Free energy of the spin-½ XY antiferromagnet in a field on the edge-decorated cubic lattice with two types of bond at T = 5

The infinite edge-decorated cubic lattice has sites A, B, C and D in each cell (x,y,z). With a bare letter meaning cell 0, the bonds of type 1 are the translates of A–C, A–C(0,0,−1), B–C and B–C(−1,0,0); those of type 2 are the translates of C–D and C–D(0,−1,0). Each site has Pauli matrices X, Y, Z, and H is the sum of XᵢXⱼ + YᵢYⱼ over bonds of type 1, 2 XᵢXⱼ + 2 YᵢYⱼ over bonds of type 2 and −Zᵢ over sites. Bound f = −T ln tr e^(−H/T) per site.

Bounds are rounded outwards (lower ones down, upper ones up). Gaps and their scale Δ come from the printed numbers, and Δ is rounded up.

Cover the lattice with copies of a tile of N sites. The product of their Gibbs states gives Nf ≤ −T ln tr e^(−H_tile/T) + ⟨cut bonds⟩ (Gibbs–Bogoliubov). For a lower bound, put bonds related by H's symmetries in one class, and divide each coupling in the tile by the share of its class that the tiles keep. H is then the mean of that tiling's symmetric images, and as f is concave in H, Nf is at least the scaled tile's free energy.

The tile 1 = A, 2 = B, 3 = C, 4 = D has these levels, with Sᶻ = ΣZᵢ/2.
Sᶻ = 0: on ↑↑↓↓, ↑↓↑↓, ↑↓↓↑, ↓↑↑↓, ↓↑↓↑, ↓↓↑↑, [0, 2, 0, 2, 0, 0; 2, 0, 4, 0, 0, 0; 0, 4, 0, 0, 0, 2; 2, 0, 0, 0, 4, 0; 0, 0, 0, 4, 0, 2; 0, 0, 2, 0, 2, 0] gives −2 − 2√3, −4, 2 − 2√3, −2 + 2√3, 4, 2 + 2√3
Sᶻ = ±1: on ↑↑↑↓, ↑↑↓↑, ↑↓↑↑, ↓↑↑↑, [0, 4, 0, 0; 4, 0, 2, 2; 0, 2, 0, 0; 0, 2, 0, 0] gives −2√6, 0 (×2), 2√6
Sᶻ = ±2: 0
These are without the field, which adds −2 Sᶻ.
The trace is e^(1.38) + e^(1.09) + 2e^(4/5) + e^(0.58) + 2e^(2/5) + … ≈ 21.65, and the cut bonds average zero, so f ≤ −3.8437. Scaling 1–3, 2–3, 3–4 by 2 makes the trace e^(2.36) + e^(2.19) + e^(8/5) + e^(1.56) + e^(4/5) + … ≈ 39.164, so f ≥ −4.5847.

These are the bounds from the tiles found to keep the most squared coupling, with times that leave out that search.
N | bonds kept | f ≥ | f ≤ | time
4 | 3 of 6 | −4.5847 | −3.8437 | 0.02 s
8 | 7 of 12 | −4.3677 | −3.9280 | 0.04 s
12 | 11 of 18 | −4.3271 | −3.9563 | 2 s

Now order the sites by z, then y, then x, then letter. Give each a shield, a few earlier sites, and let h be its bonds to earlier sites plus its field. By strong subadditivity, f is at least the mean over sites of ⟨h⟩ − T[S(site and shield) − S(shield)]. Each term alone is at least −T ln λmax(R), where R is e^(−h/T) traced over the site.
A has the earlier neighbour C(0,0,−1), and R has eigenvalues 2.116, 2.127. Its shield then grows by D(0,−1,0), C(−1,0,0), D(1,−1,0).
B has the earlier neighbour C(−1,0,0), and R has eigenvalues 2.116, 2.127. Its shield then grows by D(0,−1,0), A, D(1,−1,0).
C has the earlier neighbours B, A, D(0,−1,0), and R has eigenvalues 2.144, 2.149, 2.358, 2.402, 2.529, 2.597, 3.154, 3.172. Its shield then grows by D(1,−1,0).
D has the earlier neighbour C, and R has eigenvalues 2.358, 2.402. Its shield then grows by C(0,1,−1), D(−1,0,0), C(0,2,−1).
So −(5/4) ln(2.127 × 2.127 × 3.172 × 2.402) gives f ≥ −4.43. The Markov entropy decomposition instead minimizes that mean over density matrices that agree wherever their images under H's symmetries overlap, with shields grown to k sites. Its gap to the best tiling's f ≤ −3.9563 is given relative to Δ = 0.665, the most that the best lower bound lets f lie below −T ln 2.
k | unknown averages | f ≥ | gap/Δ | time
1 | 29 | −4.2459 | 44% | 0.3 s
2 | 41 | −4.1632 | 31% | 0.3 s
3 | 109 | −4.1325 | 26% | 0.4 s
4 | 465 | −4.1305 | 26% | 2 s

These are some uncertified averages in the density matrices that attain those bounds, with a dash where none of them holds the sites.
average | k = 1 | k = 2 | k = 4
⟨XX⟩ on A, C | −0.283 | −0.220 | −0.187
⟨XX⟩ on C, D | −0.377 | −0.365 | −0.367
⟨Z⟩ on A | 0.178 | 0.181 | 0.185
⟨Z⟩ on C | 0.123 | 0.128 | 0.129
⟨Z⟩ on D | 0.146 | 0.153 | 0.151
⟨XX⟩ on A, D(0,−1,0) | 0.480 | 0.073 | 0.072
⟨XX⟩ on C(0,0,−1), D(0,−1,0) | – | −0.082 | −0.026
⟨XX⟩ on B, A | 0.561 | 0.564 | 0.040
⟨XX⟩ on C, C(0,1,−1) | – | 0.168 | 0.053

With translations as the only lattice symmetry, k = 3 gives −4.1413. For comparison, the high-temperature series −T ln 2 − (7/2)T⁻¹ + (127/12)T⁻³ is no bound. It is set beside the bounds on f here.
T | k = 3 ≥ | tiles ≤ | series
20 | −14.038 | −13.995 | −14.037
10 | −7.277 | −7.192 | −7.271
5 | −4.133 | −3.956 | −4.081
5/2 | −2.942 | −2.562 | −2.456
5/4 | −2.731 | −2.067 | 1.752